Stacking of close-packed layers, with J₁, J₂, J₃, J₅ and K

An infinite stack of close-packed layers has each layer in position A, B or C, unlike the one below. Let σᵢ = +1 if the step to layer i is A→B, B→C or C→A, and −1 otherwise. The energy is the sum over i of w = −J₁σᵢ₋₁σᵢ − J₂σᵢ₋₂σᵢ − J₃σᵢ₋₃σᵢ − J₅σᵢ₋₅σᵢ − Kσᵢ₋₃σᵢ₋₂σᵢ₋₁σᵢ. Bound the least energy per layer, E₀, over all sequences, for (J₁, J₂, J₃, J₅, K) = (2, −2, 1, 1, −1), (−3, −2, −1, 2, −1) and (2, −1, −1, −1, −2).

Call a layer h if its two neighbours have the same position, and c otherwise. Then σ changes sign exactly at the h layers, so the letters fix every term. A sequence is a walk v → v′ on 16 states, the last four symbols, and w(x) is the cost of appending x. For any function u, u(v′) − u(v) telescopes, so E₀ ≥ min [w + u(v′) − u(v)] over all steps. Any cycle's mean cost is an upper bound, and the best u reaches the minimum mean cycle.

For (2, −2, 1, 1, −1), no step is cheaper than appending c to cchh, so E₀ ≥ −2 − 2 − 1 − 1 − 1 = −7. Howard's policy iteration chooses one step p from each state, at first the cheapest. It keeps the best cycle, reroutes the states that miss it, and solves u(v) = w − (cycle mean) + u(v′) along p. The next round takes the steps of least w + u(v′). The table gives each round's p, after rerouting, and its u.

v | w(c) | w(h) | p₁ | u₁ | p₂ | u₂ | p₃ | u₃
cccc | −1 | 1 | h | 18/5 | h | 18/5 | h | 14/5
ccch | −1 | 1 | c | 4/5 | c | 4/5 | h | 0
cchc | 1 | −1 | h | 0 | h | 0 | h | 0
cchh | −7 | 7 | c | −2 | c | −14/5 | c | −14/5
chcc | 1 | −1 | h | −2/5 | h | −2/5 | h | −2/5
chch | −3 | 3 | c | −4/5 | c | −4/5 | c | −4/5
chhc | −1 | 1 | c | 16/5 | c | 12/5 | c | 12/5
chhh | −5 | 5 | c | −6/5 | c | −6/5 | c | −6/5
hccc | 1 | −1 | h | 8/5 | h | 8/5 | h | 4/5
hcch | −3 | 3 | c | −6/5 | c | −6/5 | c | −6/5
hchc | −1 | 1 | c | 2/5 | c | 2/5 | c | 2/5
hchh | −5 | 5 | c | 0 | c | −4/5 | c | −4/5
hhcc | −1 | 1 | c | 12/5 | h | 8/5 | h | 8/5
hhch | −1 | 1 | c | 6/5 | c | 6/5 | c | 6/5
hhhc | 1 | −1 | h | 2 | h | 2 | h | 2
hhhh | −7 | 7 | c | −16/5 | c | −16/5 | c | −16/5

Gaps are relative to the full range of the energy per layer, from the minimum to the maximum mean cycle, 44/5.
Round 1: repeating (hcchc) = 15R gives E₀ ≤ −9/5. The worst step, hhcc → hcch, gives E₀ ≥ 1 − 6/5 − 12/5 = −13/5, a gap of 9.1%.
Round 2: repeating (hcchc) = 15R gives E₀ ≤ −9/5. The worst step, ccch → cchh, gives E₀ ≥ 1 − 14/5 − 4/5 = −13/5, a gap of 9.1%.
Round 3: repeating (hcchc) = 15R gives E₀ ≤ −9/5. Take u = u₃. Then no excess Δ = w + u(v′) − u(v) + 9/5 is negative:

v | u | Δ(c) | Δ(h)
cccc | 14/5 | 4/5 | 0
ccch | 0 | 4/5 | 0
cchc | 0 | 12/5 | 0
cchh | −14/5 | 0 | 52/5
chcc | −2/5 | 4 | 0
chch | −4/5 | 0 | 24/5
chhc | 12/5 | 0 | 8/5
chhh | −6/5 | 0 | 24/5
hccc | 4/5 | 24/5 | 0
hcch | −6/5 | 0 | 16/5
hchc | 2/5 | 0 | 8/5
hchh | −4/5 | 0 | 32/5
hhcc | 8/5 | 0 | 0
hhch | 6/5 | 0 | 4/5
hhhc | 2 | 12/5 | 0
hhhh | −16/5 | 0 | 44/5

Δ vanishes along cchh → chhc → hhcc → hccc → ccch → cchh, which repeats (ccchh), the polytype 5H with layers ABCAB, so E₀ = (3K − J₁ − J₂ − J₃ − 5J₅)/5 = −9/5. The only other such cycle, (cchch) = 15R, shares no state with it, so there is no residual entropy. Now vary J₂ alone. As E₀ is concave, certificates at the crossings and limits (not shown) prove the whole table.

a ground state | E₀ | range
(ch) = 4H | 1 + J₂ | J₂ ≤ −4
(cchch) = 15R | (3J₂ − 3)/5 | −4 ≤ J₂ ≤ −2
(ccchh) = 5H | (−11 − J₂)/5 | −2 ≤ J₂ ≤ −1
(c) = 3C | −3 − J₂ | J₂ ≥ −1

For (−3, −2, −1, 2, −1), no step is cheaper than appending h to chcc, so E₀ ≥ −3 − 2 − 1 − 2 − 1 = −9.

v | w(c) | w(h) | p₁ | u₁ | p₂ | u₂
cccc | 5 | −5 | h | 2 | h | 2
ccch | 3 | −3 | h | 4 | h | 4
cchc | 5 | −5 | h | 2 | h | 2
cchh | −1 | 1 | c | 4 | c | 4
chcc | 9 | −9 | h | −2 | h | −2
chch | −1 | 1 | h | 4 | h | 4
chhc | 1 | −1 | h | 2 | h | 2
chhh | 3 | −3 | h | 0 | h | 0
hccc | 9 | −9 | h | −2 | h | −2
hcch | −1 | 1 | c | 4 | c | 4
hchc | 1 | −1 | h | 6 | c | 2
hchh | 3 | −3 | h | 0 | h | 0
hhcc | 5 | −5 | h | 2 | h | 2
hhch | 3 | −3 | h | 0 | h | 0
hhhc | 5 | −5 | h | −2 | h | −2
hhhh | −1 | 1 | c | 0 | c | 0

Gaps are relative to the full range, 8.
Round 1: repeating (hchhh) = 15R gives E₀ ≤ −3. The worst step, hchc → chcc, gives E₀ ≥ 1 − 2 − 6 = −7, a gap of 50%.
Round 2: repeating (hchhh) = 15R gives E₀ ≤ −3. Take u = u₂. Then no excess Δ = w + u(v′) − u(v) + 3 is negative:

v | u | Δ(c) | Δ(h)
cccc | 2 | 8 | 0
ccch | 4 | 4 | 0
cchc | 2 | 4 | 0
cchh | 4 | 0 | 0
chcc | −2 | 12 | 0
chch | 4 | 0 | 0
chhc | 2 | 4 | 0
chhh | 0 | 4 | 0
hccc | −2 | 16 | 0
hcch | 4 | 0 | 4
hchc | 2 | 0 | 4
hchh | 0 | 8 | 0
hhcc | 2 | 4 | 0
hhch | 0 | 8 | 0
hhhc | −2 | 12 | 0
hhhh | 0 | 0 | 4

Δ vanishes along chch → hchc → chcc → hcch → cchc → chch, which repeats (cchch), the polytype 15R with layers ABCACBCABACABCB, so E₀ = (3J₂ + 3J₃ − J₁ − 5J₅ − K)/5 = −3. The only other such cycle, (chhhh) = 15R, shares no state with it, so there is no residual entropy. Now vary J₃ alone.

a ground state | E₀ | range
(cch) = 6H | (3J₃ − 2)/3 | J₃ ≤ −13/3
(cchch) = 15R | (3J₃ − 12)/5 | −13/3 ≤ J₃ ≤ −1
(chhhh) = 15R | (−16 − J₃)/5 | −1 ≤ J₃ ≤ 7/3
(chh) = 9R | (−4 − 3J₃)/3 | J₃ ≥ 7/3

For (2, −1, −1, −1, −2), no step is cheaper than appending c to cchc, so E₀ ≥ −2 + 1 − 1 − 1 − 2 = −5.

v | w(c) | w(h) | p₁ | u₁ | p₂ | u₂
cccc | 3 | −3 | h | −4/3 | h | −4/3
ccch | −3 | 3 | c | −2/3 | c | −2/3
cchc | −5 | 5 | c | 0 | c | 0
cchh | −3 | 3 | c | −2/3 | c | −2/3
chcc | 1 | −1 | h | 8/3 | h | 8/3
chch | −1 | 1 | c | 10/3 | h | 2/3
chhc | −3 | 3 | c | 0 | c | 0
chhh | −5 | 5 | c | −14/3 | c | −14/3
hccc | 1 | −1 | h | 2/3 | h | 2/3
hcch | −1 | 1 | c | 4/3 | c | 4/3
hchc | −3 | 3 | c | 2 | c | 2
hchh | −5 | 5 | c | −8/3 | c | −8/3
hhcc | 3 | −3 | h | 2/3 | h | 2/3
hhch | −3 | 3 | c | 4/3 | c | 4/3
hhhc | −5 | 5 | c | −2 | c | −2
hhhh | −3 | 3 | c | −8/3 | c | −8/3

Gaps are relative to the full range, 16/3.
Round 1: repeating (chc) = 6H gives E₀ ≤ −7/3. The worst step, chch → hchh, gives E₀ ≥ 1 − 8/3 − 10/3 = −5, a gap of 50%.
Round 2: repeating (chc) = 6H gives E₀ ≤ −7/3. Take u = u₂. Then no excess Δ = w + u(v′) − u(v) + 7/3 is negative:

v | u | Δ(c) | Δ(h)
cccc | −4/3 | 16/3 | 0
ccch | −2/3 | 0 | 16/3
cchc | 0 | 0 | 8
cchh | −2/3 | 0 | 4/3
chcc | 8/3 | 4/3 | 0
chch | 2/3 | 8/3 | 0
chhc | 0 | 0 | 20/3
chhh | −14/3 | 0 | 28/3
hccc | 2/3 | 4/3 | 0
hcch | 4/3 | 0 | 4/3
hchc | 2 | 0 | 4
hchh | −8/3 | 0 | 16/3
hhcc | 2/3 | 16/3 | 0
hhch | 4/3 | 0 | 4/3
hhhc | −2 | 0 | 32/3
hhhh | −8/3 | 0 | 16/3

Δ vanishes along hcch → cchc → chcc → hcch, which repeats (cch), the polytype 6H with layers ABCACB, so E₀ = (J₂ + 3J₃ + K − J₁ − J₅)/3 = −7/3. No other cycle ties. A cheapest fault, …(cch) hcch (cch)…, pays 4/3 on hcch → cchh. Now vary K alone.

a ground state | E₀ | range
(cchh) = 12R | K | K ≤ −5/2
(cch) = 6H | (K − 5)/3 | −5/2 ≤ K ≤ −1
(cccch) = 10H | (−11 − K)/5 | −1 ≤ K ≤ 3/2
(ch) = 4H | −1 − K | K ≥ 3/2